Squares of differential operators for a position-dependent mass

(a) On the line, with p = −i d/dx, let H = 3px²p + p² + x⁴ − 3x. Enclose E₀, the infimum of ⟨H⟩.
(b) As in (a), with H = 3px²p + p² + 2x⁴ − 3x.

Bounds are rounded outwards (lower ones down, upper ones up). Gaps and percentages come from the rounded numbers as printed.

(a) H is real, so take ψ real. Products are reduced by parts: ∫fψψ′ = −½∫f′ψ².

The squares
  ‖x²ψ + (2/3)ψ′ − (2/3)ψ‖² = ⟨(4/9)p² + x⁴ − (4/3)x² − (4/3)x + 4/9⟩
  3‖xψ′‖² = ⟨3px²p⟩
  (5/9)‖ψ′ + (3/2)xψ − ψ‖² = ⟨(5/9)p² + (5/4)x² − (5/3)x − 5/18⟩
  (1/12)‖xψ‖² = ⟨(1/12)x²⟩
add up to ⟨H + 1/6⟩, so E₀ ≥ −1/6 > −0.17.

Mixing xψ′ into the squares does better:
  ‖x²ψ + (13/8)xψ′ − (1/8)ψ′ + (3/8)ψ‖² = ⟨(169/64)px²p − (13/32)pxp + (1/64)p² + x⁴ − (33/8)x² + (1/4)x − 15/32⟩
  (23/64)‖xψ′ + (13/23)ψ′ + (32/23)xψ + (1/23)ψ‖² = ⟨(23/64)px²p + (13/32)pxp + (169/1472)p² + (16/23)x² − (22/23)x − 219/736⟩
  (20/23)‖ψ′ + (79/40)xψ − (27/40)ψ‖² = ⟨(20/23)p² + (6241/1840)x² − (2133/920)x − 2431/1840⟩
  (3/80)‖xψ + (1/3)ψ‖² = ⟨(3/80)x² + (1/40)x + 1/240⟩
These add up to ⟨H − 25/12⟩, so E₀ ≥ 25/12 > 2.08.

The state e^(−2(x − 1/3)²/3) has ⟨px²p⟩ = 89/108, ⟨p²⟩ = 2/3, ⟨x⁴⟩ = 3547/5184 and ⟨x⟩ = 1/3, so E₀ ≤ 89/36 + 2/3 + 3547/5184 − 1 = 14635/5184 < 2.83.

So 2.08 ≤ E₀ ≤ 2.83, a gap of 24% of the height above the least value of H's Weyl symbol (3.09). Numerically (uncertified) E₀ ≈ 2.548. On the same scale the lower bounds −0.17 and 2.08 miss it by 88% and 15%, and the upper by 9.1%.

(b) The squares
  2‖x²ψ + (1/2)ψ′ − (1/2)ψ‖² = ⟨(1/2)p² + 2x⁴ − 2x² − 2x + 1/2⟩
  3‖xψ′‖² = ⟨3px²p⟩
  (1/2)‖ψ′ + 2xψ − (1/2)ψ‖² = ⟨(1/2)p² + 2x² − x − 7/8⟩
add up to ⟨H − 3/8⟩, so E₀ ≥ 3/8 > 0.37.

Mixing xψ′ into the squares does better:
  2‖x²ψ + (39/32)xψ′ − (1/16)ψ′ + (11/32)ψ‖² = ⟨(1521/512)px²p − (39/128)pxp + (1/128)p² + 2x⁴ − (95/16)x² + (1/4)x − 77/128⟩
  (15/512)‖xψ′ + (26/5)ψ′ + (64/5)xψ − 3ψ‖² = ⟨(15/512)px²p + (39/128)pxp + (507/640)p² + (24/5)x² − 3x − 1023/640⟩
  (1/5)‖ψ′ + (17/8)xψ − (5/16)ψ‖² = ⟨(1/5)p² + (289/320)x² − (17/64)x − 519/1280⟩
  (15/64)‖xψ + (1/30)ψ‖² = ⟨(15/64)x² + (1/64)x + 1/3840⟩
These add up to ⟨H − 2501/960⟩, so E₀ ≥ 2501/960 > 2.60.

The state e^(−(x − 1/4)²) has ⟨px²p⟩ = 13/16, ⟨p²⟩ = 1, ⟨x⁴⟩ = 73/256 and ⟨x⟩ = 1/4, so E₀ ≤ 39/16 + 1 + 73/128 − 3/4 = 417/128 < 3.26.

So 2.60 ≤ E₀ ≤ 3.26, a gap of 21% of the height above the least value of H's Weyl symbol (3.16). Numerically (uncertified) E₀ ≈ 3.042. On the same scale the lower bounds 0.37 and 2.60 miss it by 85% and 14%, and the upper by 6.9%.